A donor with three different masses

The masses along x, y and z are 1, 4 and 10. In effective atomic units H = ½p_x² + 0.125p_y² + 0.05p_z² − 1/r. Enclose E, the lowest level with odd parity under x → −x, even parity under y → −y and odd parity under z → −z, in the 3D continuum.

Bounds are rounded outwards (lower ones down, upper ones up). Gaps and percentages come from the printed numbers.

Lowering every inverse mass to 0.1 leaves a Coulomb level with n = 3, so E ≥ −1/(2·0.1·3²) ≥ −0.5556. The kinetic energy contains 0.05(p_x² + p_y² + p_z²), 0.075(p_x² + p_y²) and 0.375p_x². Each can take part of the charge, as a Coulomb problem in 3, 2 and 1 dimensions with n ≥ 3, 3/2 and 1. Shares in the ratio 0.9 : 0.3375 : 0.75 give E ≥ −1/3.975 ≥ −0.2516. From above, the trial function r² e^(−λr) with nℓ, abs(m) = 3d, 1 has ⟨H⟩ = (71/280)λ² − (1/3)λ, and λ = 0.66 gives E ≤ −0.1095.

To prove E ≥ ε, show that H − ε has no negative eigenvalue. For a share t of the kinetic energy, write H − ε = [t(p² + λ²)/2 − 1/r] + W. The bracket is diagonal in the Sturmians, which are Coulomb functions with the common exponent λ and ⟨1/r⟩ = 1. Its entries are tλn − 1, with n = radial nodes + ℓ + 1, so only the first few are negative. W is a sum of squares ‖Xψ‖². Projecting each Xψ on a few Sturmians can only lower it, and leaves a finite matrix (Bazley–Fox).

Take t = 0.1, λ = 1.95 and ε = −0.1902, so that W = 0.45p_x² + 0.075p_y² + 0.000075. Drop the last term, which is positive. Let c₁ to c₈ be ψ's coefficients on (nℓ, abs(m)) = (3d, 1), (4d, 1), (5d, 1), (5g, 3), (5g, 1), (6d, 1), (6g, 3), (6g, 1). The bracket is nonnegative on all others, and on these it gives
  −0.415c₁² − 0.22c₂² − 0.025c₃² − 0.025c₄² − 0.025c₅² + 0.17c₆² + 0.17c₇² + 0.17c₈².
Projected on n ≤ 5, the term in p_x² adds
  1.112(c₁ + (17√6/114)c₂ − 0.1149c₃ − (25√2/76)c₄ + 0.5275c₅ − (2√14/133)c₆ − (5√5/76)c₇ + 0.1668c₈)²
  + 1.178(c₂ + (9√14/119)c₃ + (√3/102)c₄ − (√21/238)c₅ − (4√21/119)c₆ − (5√30/68)c₇ + 0.4567c₈)²
  + 0.7964(c₃ + (√42/108)c₄ − (√6/36)c₅ + (√6/4)c₆ + (√105/54)c₇ − (√15/18)c₈)²
  + 0.4875(c₄ + (√10/10)c₇)²
  + 0.4875(c₅ + (√10/10)c₈)²
  + 0.4388(c₆)²
  + 0.4388(c₇)²
  + 0.4388(c₈)².
The term in p_y² adds
  0.06094(c₁ + (2√6/15)c₂ − (√21/21)c₃ + √2 c₄ + (√14/7)c₅ − (√14/35)c₆ + (√5/5)c₇ + (√35/35)c₈)²
  + 0.05850(c₂ − (√21/14)c₆ + (√30/4)c₇ + (√210/28)c₈)².
The sum has the diagonal 0.758, 1.17, 0.883, 0.828, 0.793, 0.946, 1.02, 0.988. Eliminating c₈ down to c₁ gives the pivots 0.988, 0.970, 0.892, 0.725, 0.697, 0.647, 0.472, 0.058. With no negative pivots, E ≥ −0.1902.

Now every square is projected on n ≤ N + 1 and ℓ ≤ max ℓ + 1. The upper bound is Rayleigh–Ritz's on n ≤ N, with its own λ, and both are checked in interval arithmetic.
N | max ℓ | functions | λ | t | lower | upper | gap/binding | seconds, given λ
3 | 2 | 1 | 2 | 0.094 | −0.191 | −0.109 | 0.56 | 0.04
4 | 3 | 2 | 1.5 | 0.099 | −0.178 | −0.109 | 0.47 | 0.04
5 | 4 | 5 | 1.8 | 0.099 | −0.163 | −0.134 | 0.20 | 0.05
7 | 6 | 14 | 1.5 | 0.099 | −0.1497 | −0.1424 | 0.050 | 0.05
9 | 8 | 30 | 1.5 | 0.099 | −0.14645 | −0.14468 | 0.012 | 0.05
12 | 11 | 70 | 1.5 | 0.099 | −0.14577 | −0.14541 | 0.0025 | 0.09
16 | 12 | 154 | 2 | 0.072 | −0.145656 | −0.145586 | 4.8e-4 | 0.1
22 | 14 | 336 | 2 | 0.072 | −0.1456317 | −0.1456183 | 9.2e-5 | 0.3
30 | 17 | 672 | 1.5 | 0.099 | −0.1456275 | −0.1456247 | 1.9e-5 | 1
The binding energy obeys 0.1456247 ≤ −E ≤ 0.1456275, and relative gaps use its lower end. The earlier lower bounds fall short of the best upper one by 282% (heaviest mass), 73% (split charge) and 31% (the worked projection).

At N = 16 and ε = −0.145656, W = 0.464p_x² + 0.089p_y² + 0.014p_z² + 0.001656. Without the term in p_x², the bound is −0.55; without p_y², the bound is −0.165; without p_z², the bound is −0.158.

Keeping only the lowest angular momenta, at N = 16 and the same λ, with t searched afresh:
max ℓ | its weight in ψ at N = 30 (uncertified) | lower | upper
2 | 0.7141 | −0.179 | −0.109
4 | 0.2236 | −0.157 | −0.134
6 | 0.0498 | −0.1482 | −0.1426
8 | 0.0100 | −0.14617 | −0.14489
10 | 0.0020 | −0.14575 | −0.14545

The best Ritz function's moments (uncertified), with the first trial's in brackets, are ⟨1/r⟩ ≈ 0.291 (0.220), ⟨x²⟩ ≈ 14.6 (13.8), ⟨y²⟩ ≈ 1.97 (4.59), ⟨z²⟩ ≈ 3.33 (13.8), ⟨p_x²⟩ ≈ 0.182 (0.187), ⟨p_y²⟩ ≈ 0.143 (0.0622) and ⟨p_z²⟩ ≈ 0.737 (0.187).

Other levels, bounded the same way:
sector | level | lower | upper | level − E ≥ | ≤
even in x, even in y, even in z | 1 | −1.50920 | −1.50889 | −1.36358 | −1.36326
even in x, even in y, odd in z | 1 | −0.56261 | −0.56256 | −0.41699 | −0.41693
even in x, odd in y, even in z | 1 | −0.41203 | −0.41198 | −0.26641 | −0.26635

Varying the mass along z:
mass along z | binding at least | at most
3 | 0.10129 | 0.10130
7 | 0.13240 | 0.13242
10 | 0.14562 | 0.14563
14 | 0.15787 | 0.15794